Mean-field theory and entanglement in the XY model in a field on a triangle

Each site has a spin ½ with Pauli matrices X, Y, Z, and a string is a product of these. Is the lowest energy of a product of single-site states also a lower bound on the lowest eigenvalue E₀?
  (a) H = X₁X₂ + 2X₁X₃ + 2X₂X₃ − Y₁Y₂ + Y₁Y₃ − 3Y₂Y₃ − 5Z₁ − 3Z₂ − 5Z₃
  (b) H = −X₁X₂ − X₁X₃ − X₂X₃ − 2Y₁Y₂ − 2Y₁Y₃ − 2Y₂Y₃ − 2X₁ − 2X₂ − 2X₃
  (c) H = −2X₁X₂ − 2X₁X₃ − 2X₂X₃ + 2Y₁Y₂ + 2Y₁Y₃ + 2Y₂Y₃ − 5X₁ − 5X₂ − 5X₃

Bounds are rounded outwards (lower ones down, upper ones up). Percentages come from the rounded numbers as printed.

(a) Such a product, with Bloch vectors (xᵢ, yᵢ, zᵢ), has the energy E = x₁x₂ + 2x₁x₃ + 2x₂x₃ − y₁y₂ + y₁y₃ − 3y₂y₃ − 5z₁ − 3z₂ − 5z₃. Each vector has length at most 1, so with one Lagrange multiplier for each site,
  L = 5(x₁² + y₁² + z₁²) + 3(x₂² + y₂² + z₂²) + 5(x₃² + y₃² + z₃²) ≤ 13,
and completing the squares gives
  2E + L + 13 = 5(z₁ − 1)² + 3(z₂ − 1)² + 5(z₃ − 1)² + (1/3)(x₁ + 3x₂ + 2x₃)² + (2/21)(7x₁ + 2x₃)² + (23/7)x₃² + (1/3)(−y₁ + 3y₂ − 3y₃)² + (14/3)y₁² + 2y₃².
So every product of single-site states, and every mixture of them, has E ≥ −(13 + 13)/2 = −13.

Now allow entanglement, and take the state (unnormalized, with Z = 1 on ↑):
  4|↑↑↑⟩ − |↑↓↓⟩ on sites 1, 2 and 3, with ⟨Z₁⟩ = 1, ⟨Z₂⟩ = ⟨Z₃⟩ = 15/17, ⟨X₁X₂⟩ = ⟨X₁X₃⟩ = ⟨Y₁Y₂⟩ = ⟨Y₁Y₃⟩ = 0, ⟨X₂X₃⟩ = −8/17, ⟨Y₂Y₃⟩ = 8/17
This gives ⟨H⟩ = 2·(−8/17) − 3·(8/17) − 5 − 3·(15/17) − 5·(15/17) = −245/17 ≤ −14.4117. That is 11% deeper than the bound on products. So mean-field theory gives no lower bound, and every ground state is entangled.

On any set of mutually anticommuting strings P, Σ⟨P⟩² ≤ 1, because the operator Σ⟨P⟩P has the mean Σ⟨P⟩² and squares to that same number. These inequalities can be added with weights. The weighted sets
  4 × {X₁X₃, Y₁Y₂, Z₁}
  3 × {X₂X₃, Y₁Y₃, Z₃}
  3 × {X₁X₂, Y₂Y₃, Z₂}
  2 × {X₁X₃, Y₂Y₃, Z₃}
add up to 3⟨X₁X₂⟩² + 6⟨X₁X₃⟩² + 3⟨X₂X₃⟩² + 4⟨Y₁Y₂⟩² + 3⟨Y₁Y₃⟩² + 5⟨Y₂Y₃⟩² + 4⟨Z₁⟩² + 3⟨Z₂⟩² + 5⟨Z₃⟩² ≤ 12. By Cauchy–Schwarz, with each squared coupling divided by its coefficient in that sum,
  ⟨H⟩² ≤ 12·(1/3 + 4/6 + 4/3 + 1/4 + 1/3 + 9/5 + 25/4 + 9/3 + 25/5) = 1138/5,
so all states have ⟨H⟩ ≥ −15.0865.

Hence −15.0865 ≤ E₀ ≤ −14.4117, a gap of 4.7% of the trial energy's depth below the spectrum's mean (at 0). Numerically (uncertified) E₀ ≈ −14.5541, so the lower bound has 79% of the slack.

(b) Here E = −x₁x₂ − x₁x₃ − x₂x₃ − 2y₁y₂ − 2y₁y₃ − 2y₂y₃ − 2x₁ − 2x₂ − 2x₃. With
  L = 4(x₁² + y₁²) + 4(x₂² + y₂²) + 4(x₃² + y₃²) ≤ 12,
we have
  2E + L + 6 = (2y₁ − y₂ − y₃)² + 3(y₂ − y₃)² + (1/4)(4x₁ − x₂ − x₃ − 2)² + (5/12)(3x₂ − x₃ − 2)² + (10/3)(x₃ − 1)².
So every product of single-site states has E ≥ −(12 + 6)/2 = −9.

Now allow entanglement, and take the state:
  |↑↑↑⟩ + 3|↑↑↓⟩ + 3|↑↓↑⟩ + 3|↑↓↓⟩ + 3|↓↑↑⟩ + 3|↓↑↓⟩ + 3|↓↓↑⟩ + |↓↓↓⟩ on sites 1, 2 and 3, with ⟨X₁⟩ = ⟨X₂⟩ = ⟨X₃⟩ = ⟨X₁X₂⟩ = ⟨X₁X₃⟩ = ⟨X₂X₃⟩ = 6/7, ⟨Y₁Y₂⟩ = ⟨Y₁Y₃⟩ = ⟨Y₂Y₃⟩ = 3/7
This gives ⟨H⟩ = −6/7 − 6/7 − 6/7 − 2·(3/7) − 2·(3/7) − 2·(3/7) − 2·(6/7) − 2·(6/7) − 2·(6/7) = −72/7 ≤ −10.2857. That is 14% deeper than the bound on products, so the ground state is entangled.

The weighted sets
  2 × {Y₁Y₂, X₁}
  1 × {Y₁Y₂, X₂}
  1 × {X₁X₂, Y₁Y₃}
  1 × {X₂X₃, Y₁Y₃}
  1 × {Y₁Y₃, X₃}
  1 × {X₁X₃, Y₂Y₃}
  1 × {Y₂Y₃, X₂}
  1 × {Y₂Y₃, X₃}
add up to ⟨X₁X₂⟩² + ⟨X₁X₃⟩² + ⟨X₂X₃⟩² + 3⟨Y₁Y₂⟩² + 3⟨Y₁Y₃⟩² + 3⟨Y₂Y₃⟩² + 2⟨X₁⟩² + 2⟨X₂⟩² + 2⟨X₃⟩² ≤ 9. By Cauchy–Schwarz,
  ⟨H⟩² ≤ 9·(1 + 1 + 1 + 4/3 + 4/3 + 4/3 + 4/2 + 4/2 + 4/2) = 117,
so all states have ⟨H⟩ ≥ −3√13 ≥ −10.8167.

Hence −10.8167 ≤ E₀ ≤ −10.2857, a gap of 5.2% of the trial energy's depth below the spectrum's mean (at 0). Numerically E₀ ≈ −10.2915, so the lower bound has 99% of the slack.

(c) Here E = −2x₁x₂ − 2x₁x₃ − 2x₂x₃ + 2y₁y₂ + 2y₁y₃ + 2y₂y₃ − 5x₁ − 5x₂ − 5x₃. With
  L = 9(x₁² + y₁²) + 9(x₂² + y₂²) + 9(x₃² + y₃²) ≤ 27,
we have
  2E + L + 15 = (1/9)(9y₁ + 2y₂ + 2y₃)² + (7/99)(11y₂ + 2y₃)² + (91/11)y₃² + (1/9)(9x₁ − 2x₂ − 2x₃ − 5)² + (11/63)(7x₂ − 2x₃ − 5)² + (55/7)(x₃ − 1)².
So every product of single-site states has E ≥ −(27 + 15)/2 = −21.

Now allow entanglement, and take the state:
  5|↑↑↑⟩ + 4|↑↑↓⟩ + 4|↑↓↑⟩ + 4|↑↓↓⟩ + 4|↓↑↑⟩ + 4|↓↑↓⟩ + 4|↓↓↑⟩ + 5|↓↓↓⟩ on sites 1, 2 and 3, with ⟨X₁⟩ = ⟨X₂⟩ = ⟨X₃⟩ = ⟨X₁X₂⟩ = ⟨X₁X₃⟩ = ⟨X₂X₃⟩ = 72/73, ⟨Y₁Y₂⟩ = ⟨Y₁Y₃⟩ = ⟨Y₂Y₃⟩ = −8/73
This gives ⟨H⟩ = −2·(72/73) − 2·(72/73) − 2·(72/73) + 2·(−8/73) + 2·(−8/73) + 2·(−8/73) − 5·(72/73) − 5·(72/73) − 5·(72/73) = −1560/73 ≤ −21.3698. That is 1.8% deeper than the bound on products, so the ground state is entangled.

The weighted sets
  5 × {Y₁Y₂, X₁}
  2 × {Y₁Y₂, X₂}
  2 × {X₁X₂, Y₁Y₃}
  2 × {X₂X₃, Y₁Y₃}
  3 × {Y₁Y₃, X₃}
  2 × {X₁X₃, Y₂Y₃}
  3 × {Y₂Y₃, X₂}
  2 × {Y₂Y₃, X₃}
add up to 2⟨X₁X₂⟩² + 2⟨X₁X₃⟩² + 2⟨X₂X₃⟩² + 7⟨Y₁Y₂⟩² + 7⟨Y₁Y₃⟩² + 7⟨Y₂Y₃⟩² + 5⟨X₁⟩² + 5⟨X₂⟩² + 5⟨X₃⟩² ≤ 21. By Cauchy–Schwarz,
  ⟨H⟩² ≤ 21·(4/2 + 4/2 + 4/2 + 4/7 + 4/7 + 4/7 + 25/5 + 25/5 + 25/5) = 477,
so all states have ⟨H⟩ ≥ −3√53 ≥ −21.8404.

Hence −21.8404 ≤ E₀ ≤ −21.3698, a gap of 2.2% of the trial energy's depth below the spectrum's mean (at 0). Numerically E₀ ≈ −21.3707, so the lower bound has over 99% of the slack.